Stark shift of 2,4-dimethyloxazole at 120 kV/cm

Treat 2,4-dimethyloxazole (SMILES Cc1coc(C)n1) as a rigid rotor with principal axes a, b and c, ignoring nuclear spin. Its calculated dipole (B3LYP/def2-SVPD) is 0.08 D along the a axis and 0.99 D along the b axis. With no angular momentum about the field, a state is a function of the field's direction n = (x, y, z) in the frame (a, b, c). In GHz, with its rounded rotational constants, a coupling of 0.5034 per D·kV/cm and L = −i n×∇ on the unit sphere,

H = 6.94 L_x² + 2.07 L_y² + 1.63 L_z² − 4.8x − 59.8y.

Bound its lowest eigenvalue E, and how well 120 kV/cm orients the dipole. All claims are about this model, not about experiment.

Bounds, including derived ones and any figure marked "at least", are rounded outwards (lower ones down, upper ones up), and the field term's minimum is rounded down. Gaps and percentages come from the printed bounds.

The field term alone gives E ≥ −59.9924. To use the kinetic energy, take Barta's bound E ≥ min Hψ/ψ with ψ = exp(k·n). The linear part of this local energy is (3.7k_x − 4.8)x + (8.57k_y − 59.8)y, when k_z = 0, and the rest is −6.94(n×k)_x² − 2.07(n×k)_y² − 1.63(n×k)_z². Cancelling the linear part, with k ≈ (1.3, 6.98, 0), proves E ≥ −342, worse than before. The better choice k = (0.2, 1.9, 0) has

Hψ/ψ ≈ −4.06x − 43.517y − 5.884x² + 1.239xy − 0.065y² − 25.136z².

Add 25.14(x² + y² + z² − 1), which is zero, and complete the squares:

19.26(x + 0.03217y − 0.1054)² + 25.05(y − 0.8658)² + 0.0038z² − 44.137.

Done in exact fractions, this gives E ≥ −44.14.

From above, k = (0.3, 2.6, 0) has |⟨n⟩| = coth 2|k| − 1/(2|k|) = 0.809017, with |k| = 2.61725, and energy (0.809017/2.61725)(1.85·0.3² + 4.285·2.6² − 4.8·0.3 − 59.8·2.6). Hence E ≤ −39.50.

For a convergent ladder, keep the spherical harmonics up to J, and within the rest replace the field term by its minimum, about −59.9924. That lowers H and leaves only shell J + 1 coupled; higher shells lie above 1.63(J + 2)(J + 3) − 59.9924. At J = 0 the coupled levels solve E = −4.8²/[3(−56.29 − E)] − 59.8²/[3(−51.42 − E)], the rest of shell 1 lies at −50.98, and the bound is the least of all these.

J | lower | Ritz (upper) | gap/|E| | time
0 | −69 | 0 | 172% | 5 ms
1 | −60 | −30 | 75% | 4 ms
2 | −50 | −38 | 30% | 5 ms
3 | −41.7 | −39.8 | 4.7% | 7 ms
4 | −40.275 | −40.178 | 0.24% | 6 ms
5 | −40.2161 | −40.2108 | 0.013% | 9 ms
6 | −40.21354 | −40.21331 | 0.00057% | 10 ms
7 | −40.213449 | −40.213442 | 1.7×10⁻⁵% | 10 ms
8 | −40.213447 | −40.213446 | 2.5×10⁻⁶% | 20 ms

So the exponentials miss E by 9.8% from below and 1.8% from above, and the ladder passes them at J = 3 and J = 3. Second-order perturbation theory, −(4.8²/3.7 + 59.8²/8.57)/3 = −141, is too low by at least 100. Harmonic libration about the field, with quanta 13.98 and 28.79, gives half their sum less 59.9924, or −38.61, too high by at least 1.6. Taken alone, the dipole along a gives [−1.5986, −1.5985] and the dipole along b gives [−40.022, −40.021]; their sum is too low by at least 1.4.

E is concave in the field, and its slope against the relative field is −√(4.8² + 59.8²)⟨cos⟩, for the angle between dipole and field. At 118.8 and 121.2 kV/cm it is at least −39.72131 and −40.70614, against at most −40.21344 midway. So (−39.72131 + 40.21344)/0.01 ≤ √(4.8² + 59.8²)⟨cos⟩ ≤ (−40.21344 + 40.70614)/0.01, and for 2,4-dimethyloxazole ⟨cos⟩ lies in [0.82032, 0.82128]. The last Ritz state has ⟨n⟩ = (0.08, 0.817, 0), uncertified, for a dipole along (0.08, 0.997, 0). The next eigenvalue of this H, 3.7 above E without a field, lies in [−26.69894, −26.69893] by the last row's matrices, which is 13.5145 to 13.5146 above it.

Gaps and ratios use the printed bounds unless stated. Intermediate decimals and uncertified values are each rounded from full precision, but the libration estimate uses the printed ones. The comparisons with E use the table's best bounds, which are tighter than the worked exponentials'.